Raising a lower bound for paired electrons, a few operators at a time: the valence electrons of hydrogen sulfide

Hydrogen sulfide (H₂S, SMILES S). Bond lengths in Å: S–H2, S–H3 1.33. We keep 8 electrons in 7 localized RHF/6-31G* orbitals, and freeze the other 10. Filled in the mean field: 1 = σ(S–H2), 2 = σ(S–H3), 3 = sp(S), 4 = p(S). Empty: 5 = σ*(S–H2), 6 = σ*(S–H3), 7 = outer p(S). Outer orbitals lie beyond the valence shells.

We keep only the states in which every orbital is empty or holds a pair (seniority zero), so that each orbital is a pseudospin. Let b_p remove the pair from orbital p, and n_p = b_p†b_p. Operators on different orbitals commute, b_p b_p = 0 and b_p b_p† = 1 − n_p. Then H = Σ ε_p n_p + Σ_(p<q) [V_pq n_p n_q + K_pq (b_p†b_q + b_q†b_p)], where ε is the energy of a pair, V the repulsion of two pairs and K the exchange integral. It is defined by these rounded values, in millihartree, and any others are zero.
ε1 = −6432, ε2 = −6432, ε3 = −6400, ε4 = −5909, ε5 = −4953, ε6 = −4953, ε7 = −3960
V12 = 1418, V13 = 1424, V14 = 1519, V15 = 1922, V16 = 1380, V17 = 1293, V23 = 1424, V24 = 1519, V25 = 1380, V26 = 1922, V27 = 1293, V34 = 1641, V35 = 1446, V36 = 1446, V37 = 1415, V45 = 1476, V46 = 1476, V47 = 1361, V56 = 1348, V57 = 1252, V67 = 1252
K12 = 14, K13 = 19, K14 = 26, K15 = 133, K16 = 15, K17 = 8, K23 = 19, K24 = 26, K25 = 15, K26 = 133, K27 = 8, K34 = 78, K35 = 45, K36 = 45, K37 = 24, K45 = 20, K46 = 20, K47 = 68, K56 = 15, K57 = 13, K67 = 13

E₀ is the lowest energy of this H for 4 pairs. Leaving out states can only raise the energy, so a lower bound for this H is not one for the whole active space. ⟨H⟩ is linear in the moments, the expectation values of normal-ordered products. As H is real, we can take the state to be real, so that a product and its adjoint have the same moment. Minimizing ⟨H⟩ over all values of the moments that meet a chosen set of necessary conditions is a semidefinite program, and gives a lower bound (the moment or sum-of-squares hierarchy, or bootstrap).

The conditions that we impose are:
- Products of occupations have the moments of some probability distribution over determinants with 4 pairs. Any other moment has the box bounds ±0.5.
- The square O†O has ⟨O†O⟩ ≥ 0 for every real combination O of the operators in a chosen basis, so that their moment matrix ⟨A†B⟩ is positive semidefinite. The basis can hold products of b, b† and n on up to two orbitals. The matrix has a block for each change in the number of pairs: b (with nb), b† (with nb†), b†b (with 1, n and nn), bb and b†b†. A moment enters the program when it first appears in H or in a condition, so a larger basis can bring new unknowns. So we test a candidate on the known part of its matrix, leaving out the operators whose products with it are new moments.

This H is small enough to diagonalize, so we do that first. To make a trial state, we take the main kets of the exact lowest state, and optimize and round their amplitudes. This trial state, which we don't normalize, gives an upper bound. Its kets list the orbitals that hold a pair.
ψ = 500|1 2 3 4⟩ − 46|2 3 4 5⟩ − 46|1 3 4 6⟩ − 26|1 2 3 7⟩ − 12|1 2 4 5⟩ − 12|1 2 4 6⟩ − 7|1 2 3 5⟩ − 7|1 2 3 6⟩ − 5|1 2 4 7⟩ + 4|3 4 5 6⟩ − 3|1 3 4 5⟩ − 3|2 3 4 6⟩ + 2|2 3 5 7⟩ + 2|1 3 6 7⟩ + |1 4 5 6⟩ + |2 4 5 6⟩ − |1 3 4 7⟩ − |2 3 4 7⟩
Its energy is U ≈ −16259.176, and its correlation energy, counted from its first ket, is 31. The orbitals hold 1.98, 1.98, 2.00, 1.99, 0.02, 0.02 and 0.01 electrons. By the gap we mean U minus the lower bound, and by a gain or loss a rise or fall of the lower bound. We also use E₀ to judge our progress and decide when to stop.

We start with these operators in the basis:
Block b†: b1†, b2†, b3†, b4†, b5†, b6†, b7†
The bound is then −16292.3.

At each step we look for single operators or small groups that would rule out the current minimizer, and shortlist them, mainly by cheap estimates that use ψ. We try each candidate by solving again, and keep the one that raises the bound most per operator. Those that we show or work through are picked afterwards: the winner, and a sample that favours large gains and violations. Choices are made before rounding, and ties or very near ties are broken arbitrarily. Gains, losses and computed bounds follow from the rounded gaps, so a very small gain or loss shows as zero. Moments, matrix entries, weights and other diagnostics are each rounded from unrounded values, so they can disagree in the last digits, or show as zero when small. Numbers are computed in floating point unless they are called proved. Proved bounds are rounded outwards, and the windows between them come from the printed numbers, as do percentages. By the minimizer we mean the optimal moments, taken near their analytic centre if they aren't unique.

Step 1. The gap is 33.1. We try 19 candidates, and show 9.
(a) The minimizer has ⟨b5†b6⟩ = −0.5 (0.00 in ψ; coefficient 30 in ⟨H⟩, counting every term with this moment), ⟨n6⟩ = 0.01 and ⟨n5n6⟩ = 0.00. For O = n6b5† + 0.4 b6†,
⟨O†O⟩ = [⟨n6⟩ − ⟨n5n6⟩] + 0.16[1 − ⟨n6⟩] + 0.8⟨b5†b6⟩ = 0.01 + 0.16 − 0.40 = −0.23, against 0.17 in ψ.
Adding n6b5† would bring in 5 new moments. It gains 8.4.
(b) The minimizer has ⟨b5†b7⟩ = −0.50 (0.00 in ψ; coefficient 26 in ⟨H⟩), ⟨b6†b7⟩ = −0.50 (0.00 in ψ; coefficient 26 in ⟨H⟩), ⟨n5⟩ = 0.01 and ⟨n7⟩ = 0. For O = b5 + b6 + b7,
⟨O†O⟩ = ⟨n5⟩ + ⟨n6⟩ + ⟨n7⟩ + 2⟨b5†b6⟩ + 2⟨b5†b7⟩ + 2⟨b6†b7⟩ = 0.01 + 0.01 + 0.00 − 1.00 − 1.00 − 1.00 = −2.98, against 0.03 in ψ.
Adding b5, b6 and b7 gains 31.7.
Gains from other candidates: n5 and b5†b6 → 10.6; n5b6† → 8.4; n5b7† → 8.1; n7b5† → 9.9; n6b7† → 8.1; n6b7† and n7b6† → 10.4; n7b6† → 9.9.
We keep b5, b6 and b7.

The dual solution is a certificate: it writes ⟨H⟩ as the bound plus nonnegative terms, such as weighted squares. A term's slack is its value in ψ, so the slacks add up to the gap and show where the bound, or ψ, falls short. In a tight certificate, an operator's square can therefore have a large weight only if the operator nearly annihilates ψ. A certificate's split into squares isn't unique, so squares that we quote in different places can come from different splits. If a square averages to −v at the minimizer, forcing it up to zero should raise the bound by about kv²/2, where k is its stiffness. A new operator often gains more than that, since it allows other squares too. One extra solve gives the stiffness of every square: 1/k = gᵀ(∇²Φ)⁻¹g, where g is the gradient of that average with respect to the independent moments, and Φ = −μ Σ log det is the interior-point solver's barrier, summed over the blocks and scalar inequalities, at the central path's point with μ = gap/200. These estimates can be a poor guide, so we leave them out of a step's table, or its set of worked examples, if that has an estimate far above the gap.

Step 2. The gap is 1.373. We try 18 candidates, and show 10.
Slack in each block or other part of the certificate, leaving out any that rounds to zero: determinants 0.73, b 0.35, b† 0.29.
Terms with most slack, taking at most one from each block: 225⟨n1n2n3n7⟩ has 0.60; the square of b7 + 0.85 b5 + 0.85 b6 with weight 15 has 0.33.
(a) The minimizer has ⟨n7⟩ = 0 (0.0028 in ψ), ⟨b4†b7⟩ = −0.065 (−0.052 in ψ; coefficient 136 in ⟨H⟩) and ⟨n4n7⟩ = 0. For O = b4†b7 + 0.06,
⟨O†O⟩ = [⟨n7⟩ − ⟨n4n7⟩] + 0.0036 + 0.12⟨b4†b7⟩ = 0.0000 + 0.0036 − 0.0078 = −0.0042, against 0.00008 in ψ.
Adding the constant and b4†b7 would give the enlarged matrix the lowest eigenvalue −0.0042, whose eigenvector's square has stiffness 110000, which suggests a gain of 1.0. They gain 0.812.
(b) For O = n7b4† + 0.06 b7†,
⟨O†O⟩ = [⟨n7⟩ − ⟨n4n7⟩] + 0.0036[1 − ⟨n7⟩] + 0.12⟨b4†b7⟩ = 0.0000 + 0.0036 − 0.0078 = −0.0042, against 0.00007 in ψ.
Adding n7b4† would bring in 5 new moments, and give eigenvalue −0.0067 and stiffness 43000, so we expect 1.0. It gains 0.814.
Gains from other candidates: n4 and b4†b7 → 0.815; b7†b4 and n7 → 0.593; b2 → 0.120; b3 → 0.048; b4 → 0.662; n5b6 → 0.013; n6b5 → 0.013; n5b6† and n6b5† → 0.026.
We keep n7b4†. To see why n7b4† and b7† go together, note that n7b4†|1 2 3 7⟩ = b7†|1 2 3 4⟩. These kets have amplitudes −26 and 500 in ψ, so they cancel in n7b4† + 0.052 b7†. Its square averages to 0.000006 in ψ, against 0.0027 for n7b4† alone. The new certificate has n7b4† in the square of n7b4† + 0.05 b7†, with weight 237, and its cross terms with n7b4† supply 25 of the coefficient 136 of ⟨b4†b7⟩ in ⟨H⟩.

Step 3. The gap is 0.559. We try 15 candidates, and show 8.
Slack by part: determinants 0.13, b 0.32, b† 0.11.
(a) The minimizer has ⟨b3†b7⟩ = −0.0116 (−0.0098 in ψ; coefficient 48 in ⟨H⟩). For A = n7b3† and B = b7†,
⟨A†A⟩ = ⟨n7⟩ − ⟨n3n7⟩ = 0
⟨A†B⟩ = ⟨b3†b7⟩ = −0.0116, ⟨B†B⟩ = 1 − ⟨n7⟩ = 1.00
So O = A + 0.01B has ⟨O†O⟩ = −0.00013, against 0.000002 in ψ.
Adding n7b3† would bring in 4 new moments, and give eigenvalue −0.00017 and stiffness 28000, so we expect less than 0.001. It gains 0.001.
(b) The minimizer has ⟨b5†b6⟩ = −0.0082 (0.002 in ψ; coefficient 30 in ⟨H⟩), ⟨n1⟩ = 0.99, ⟨n5⟩ = 0.0095, ⟨n6⟩ = 0.010, ⟨b1†b5⟩ = −0.092 and ⟨b1†b6⟩ = −0.008. For O = b5 + 0.6 b6 + 0.1 b1,
⟨O†O⟩ = ⟨n5⟩ + 0.36⟨n6⟩ + 0.01⟨n1⟩ + 1.2⟨b5†b6⟩ + 0.2⟨b1†b5⟩ + 0.12⟨b1†b6⟩ = 0.0095 + 0.0036 + 0.0099 − 0.0098 − 0.0184 − 0.0010 = −0.0062, against 0.0057 in ψ.
Adding b1 would give eigenvalue −0.0052 and stiffness 21000, so we expect 0.28. It gains 0.120.
Gains from other candidates: b4†b3, b7†b4 and n7 → 0.010; b7†b3, b7†b4 and n7 → 0.011; b2 → 0.120; b4 → 0.071; n7b3 and n7b4 → 0.012; b3b7 and b4b7 → 0.011.
We keep b1. Note that b5|2 3 4 5⟩ = b1|1 2 3 4⟩. These kets have amplitudes −46 and 500 in ψ, so they cancel in b5 + 0.092 b1. Its square averages to 0.00081 in ψ, against 0.0092 for b5 alone. The new certificate has b1 in the square of b5 + 0.99 b6 + 0.97 b7 + 0.1 b1, with weight 11.

Step 4. The gap is 0.439. We try 19 candidates, and show 8.
Terms with most slack: the square of b5 + 0.99 b6 + 0.97 b7 + 0.1 b1 with weight 11 has 0.21; the square of b3† + 0.99 b2† + 0.73 b1† + 0.7 b4† + … with weight 493 has 0.08.
(a) The minimizer has ⟨b3†b7⟩ = −0.0116 (−0.0098 in ψ; coefficient 48 in ⟨H⟩). For A = n7b3† and B = b7†,
⟨A†A⟩ = ⟨n7⟩ − ⟨n3n7⟩ = 0
⟨A†B⟩ = ⟨b3†b7⟩ = −0.0116, ⟨B†B⟩ = 1 − ⟨n7⟩ = 1.00
So O = A + 0.01B has ⟨O†O⟩ = −0.00013, against 0.000002 in ψ.
Adding n7b3† would bring in 4 new moments, and give eigenvalue −0.00017 and stiffness 22000, so we expect less than 0.001. It gains 0.000.
(b) The minimizer has ⟨b6†b7⟩ = −0.0047 (0.001 in ψ; coefficient 26 in ⟨H⟩), ⟨n2⟩ = 0.99, ⟨n6⟩ = 0.0086, ⟨n7⟩ = 0.003, ⟨b2†b6⟩ = −0.092 and ⟨b2†b7⟩ = −0.004. For O = b6 + 0.8 b7 + 0.1 b2,
⟨O†O⟩ = ⟨n6⟩ + 0.64⟨n7⟩ + 0.01⟨n2⟩ + 1.6⟨b6†b7⟩ + 0.2⟨b2†b6⟩ + 0.16⟨b2†b7⟩ = 0.0086 + 0.0019 + 0.0099 − 0.0075 − 0.0184 − 0.0006 = −0.0061, against 0.0042 in ψ.
Adding b2 would give eigenvalue −0.0050 and stiffness 31000, so we expect 0.39. It gains 0.120.
Gains from other candidates: n2, b2†b3 and n2n3 → 0.001; b7†b4, b7†b6 and n7 → 0.047; b4 → 0.097; n7b4 and n7b6 → 0.000; n2b3† → 0.001; b3b7 and b4b7 → 0.011.
We keep b2. Note that b6|1 3 4 6⟩ = b2|1 2 3 4⟩. These kets have amplitudes −46 and 500 in ψ, so they cancel in b6 + 0.092 b2. Its square averages to 0.00081 in ψ, against 0.0092 for b6 alone. The new certificate has b2 in the square of b5 + b6 + 0.97 b7 + 0.1 b2 + …, with weight 11.

Step 5. The gap is 0.319. We try 15 candidates.
Slack by part: determinants 0.126, b 0.105, b† 0.088.
Terms with most slack: the square of b5 + b6 + 0.97 b7 + 0.1 b1 + … with weight 11 has 0.10; the square of b3† + 0.73 b1† + 0.73 b2† + 0.71 b4† + … with weight 576 has 0.07; 54⟨n1n2n4n5⟩ has 0.030.
As a check, we then solve for each operator not yet in block b, with these gains: b3 → 0.042; b4 → 0.074; n1b2 → 0.000; n1b3 → 0.000; n1b4 → 0.000; n1b5 → 0.000; n1b6 → 0.000; n1b7 → 0.000; n2b1 → 0.000; n2b3 → 0.000; n2b4 → 0.000; n2b5 → 0.000; n2b6 → 0.000; n2b7 → 0.000; n3b1 → 0.000; n3b2 → 0.000; n3b4 → 0.000; n3b5 → 0.000; n3b6 → 0.000; n3b7 → 0.000; n4b1 → 0.000; n4b2 → 0.000; n4b3 → 0.000; n4b5 → 0.000; n4b6 → 0.000; n4b7 → 0.000; n5b1 → 0.000; n5b2 → 0.000; n5b3 → 0.000; n5b4 → 0.000; n5b6 → 0.000; n5b7 → 0.000; n6b1 → 0.000; n6b2 → 0.000; n6b3 → 0.000; n6b4 → 0.000; n6b5 → 0.000; n6b7 → 0.000; n7b1 → 0.000; n7b2 → 0.000; n7b3 → 0.000; n7b4 → 0.001; n7b5 → 0.000; n7b6 → 0.000.
The best of these is also the best of our candidates. We keep b4. Note that b7|1 2 3 7⟩ = b4|1 2 3 4⟩. These kets have amplitudes −26 and 500 in ψ, so they cancel in b7 + 0.052 b4. Its square averages to 0.00011 in ψ, against 0.0028 for b7 alone. The new certificate has b4 in the square of b7 + 0.16 b5 + 0.16 b6 + 0.06 b4 + …, with weight 95.

Step 6. The gap is 0.245. We try 13 candidates, and show 7.
The minimizer has ⟨b4†b7⟩ = −0.0521 (−0.0516 in ψ; coefficient 136 in ⟨H⟩). For A = n7, B = b4†b3 and C = b7†b4,
⟨A†A⟩ = ⟨n7⟩ = 0.00275
⟨A†B⟩ = ⟨n7b3†b4⟩ = 0.00062, ⟨B†B⟩ = ⟨n3⟩ − ⟨n3n4⟩ = 0.0031
⟨A†C⟩ = ⟨b4†b7⟩ = −0.0521, ⟨B†C⟩ = 0, ⟨C†C⟩ = ⟨n4⟩ − ⟨n4n7⟩ = 0.997
So O = A − 0.2B + 0.05C has ⟨O†O⟩ = −0.000092, against 0.000032 in ψ.
Adding b4†b3, b7†b4 and n7 would give eigenvalue −0.000093 and stiffness 1900000, so we expect 0.008. They gain 0.008.
Other candidates:
add | lowest eigenvector of the enlarged matrix | eigenvalue −v | eigenvector's square in ψ | k | kv²/2 | gain
1, b3†b7 | b3†b7 + 0.012 | −0.00011 | 0.000006 | 26000 | <0.001 | 0.000
b4†b3, n4n7 | n4n7 − 0.2 b4†b3 | −0.000092 | 0.000022 | 1800000 | 0.008 | 0.007
b3 | 0.7 b5 + 0.7 b6 + 0.3 b7 + 0.04 b3 + … | −0.0013 | 0.00007 | 290000 | 0.25 | 0.051
n1b3† | 0.9 n1b3† − 0.3 b1† + 0.09 b3† | −0.000077 | 0.00063 | 27000 | <0.001 | 0.000
n7b3† | 0.9 n7b3† − 0.3 b4† + 0.2 b3† + … | −0.00014 | 0.000010 | 16000 | <0.001 | 0.000
b3b7, b4b7 | b4b7 − 0.2 b3b7 | −0.00011 | 0.000011 | 1600000 | 0.010 | 0.009
We keep b3.

Step 7. The gap is 0.194. We try 30 candidates, and show 7.
Terms with most slack: the square of b3† + 0.84 b1† + 0.84 b2† + 0.72 b4† + … with weight 507 has 0.055; 54⟨n1n2n4n5⟩ has 0.030; 54⟨n1n2n4n6⟩ has 0.030.
Gains from some candidates: n2, b2†b3 and n2n3 → 0.000; n4, b4†b5 and n5 → 0.000; n4, b4†b6 and n4n6 → 0.000; n7b4 → 0.000; n1b3† → 0.000; n2b3† → 0.000; n7b3† → 0.000.
A larger group can help where its members can't. So when progress is slow, we may also add many of a block's operators at once, and repeatedly drop those that the certificate needs least. Of the groups along the way that are small enough for one step (never over 14) and keep over 15% of the gain that the pruning starts with, we take the one that gains most per operator. Blocks that lack fewer than four operators are left out. A dash means that the operators added gain too little to be worth pruning, or that pruning left no such group. In blocks b†b, b and b† the pruning starts from only 40 of the missing operators.
block | missing operators | gain from all | group left by pruning | its gain | per operator
b†b | 71 | 0.153 | – | – | –
b | 42 | 0.148 | – | – | –
b† | 41 | 0.153 | n1b5†, n1b6†, n2b5†, n2b6†, n5b6†, n6b5† | 0.106 | 0.018
bb | 21 | 0.000 | – | – | –
b†b† | 21 | 0.000 | – | – | –
We keep n1b5†, n1b6†, n2b5†, n2b6†, n5b6† and n6b5†.

With 14 operators added, the bound is −16259.264 and the gap is 0.088. We stop here, because little is left to gain in this way.

Gains from completing one block: b†b → 0.047; b → 0.047; b† → 0.047; bb → 0.008; b†b† → 0.012.
Putting every allowed operator into the basis would leave a gap of 0.041.

For a proof in whole numbers, we take the conditions that we chose, and leave out operators or split blocks wherever that loses little. We then search for whole numbers near their sum-of-squares certificate for 20⟨H⟩, by lattice reduction and simulated annealing. Each Gram matrix Z below is given by its lower triangle. It is positive semidefinite, since in Gaussian elimination every pivot is positive, and so Σ Z_AB ⟨A†B⟩ ≥ 0.

b7: 3752
b6: 225 3189
b5: 226 1108 3183
b1: 45 118 308 30
b2: 38 303 123 13 29
b4: 204 72 79 9 8 13
b3: 53 109 108 11 11 6 6
Pivots: 3752, 3176, 2792, 0.02, 0.03, 0.02, 0.008

b3†: 30630
b2†: 369 25387
b1†: 369 267 25379
b4†: 1554 512 511 16415
n2b6†: 0 409 0 0 6675
n1b5†: 0 0 410 0 560 6669
b5†: 792 177 1942 321 −349 −6106 6493
b6†: 791 1948 151 328 −6106 −354 −366 6490
n7b4†: 0 0 0 −147 0 0 0 0 5607
n5b6†: 0 0 0 0 −539 493 211 −225 0 914
n6b5†: 0 0 0 0 494 −519 −241 207 0 −860 902
n1b6†: 0 0 31 0 −531 −203 765 −181 0 765 −701 713
n2b5†: 0 0 0 0 −203 −526 −183 763 0 −705 761 −560 709
b7†: 427 122 115 871 0 0 34 35 285 0 0 0 0 66
Pivots: 30630, 25383, 25372, 16317, 6668, 6615, 664, 144, 5606, 10, 4.8, 0.08, 0.09, 0.001

Subtract the averages of all these from 20⟨H⟩. For example, these coefficients of 20⟨H⟩ split as follows:
⟨b1†b5⟩: 5320 = 616 (b) + 4704 (b†)
⟨b2†b6⟩: 5320 = 606 (b) + 4714 (b†)
⟨b3†b5⟩: 1800 = 216 (b) + 1584 (b†)
⟨b3†b6⟩: 1800 = 218 (b) + 1582 (b†)
⟨b4†b5⟩: 800 = 158 (b) + 642 (b†)
⟨b4†b7⟩: 2720 = 408 (b) + 2312 (b†)
The part of the remainder that has only occupations is −110860 − 98099⟨n1⟩ − 98088⟨n2⟩ − 97376⟨n3⟩ − 101778⟨n4⟩ − 96214⟨n5⟩ − 96179⟨n6⟩ − 88199⟨n7⟩ + 30474⟨n1n2⟩ + 28480⟨n1n3⟩ + 30380⟨n1n4⟩ + 31367⟨n1n5⟩ + 28989⟨n1n6⟩ + 25860⟨n1n7⟩ + 28480⟨n2n3⟩ + 30380⟨n2n4⟩ + 29021⟨n2n5⟩ + 31381⟨n2n6⟩ + 25860⟨n2n7⟩ + 32820⟨n3n4⟩ + 28920⟨n3n5⟩ + 28920⟨n3n6⟩ + 28300⟨n3n7⟩ + 29520⟨n4n5⟩ + 29520⟨n4n6⟩ + 32533⟨n4n7⟩ + 27844⟨n5n6⟩ + 25040⟨n5n7⟩ + 25040⟨n6n7⟩ − 1052⟨n1n2n5⟩ − 1062⟨n1n2n6⟩ + 492⟨n1n5n6⟩ + 444⟨n2n5n6⟩.
Its lowest values on determinants are −325187 on n1n2n3n4, −325183 on n1n3n4n6, −325175 on n2n3n4n5, −325168 on n1n2n3n7, −325124 on n1n3n6n7 and −325116 on n2n3n5n7.
Every other moment cancels.
So E₀ ≥ −325187/20. The computed bound was −16259.264, so this shorter proof gives up 0.086.

With the trial state, we have proved −16259.350 ≤ E₀ ≤ −16259.175, a window of 0.175, or 0.56% of ψ's correlation energy. Our earlier diagonalization gave E₀ ≈ −16259.216, so the lower bound is off by 0.134 and the upper by 0.041.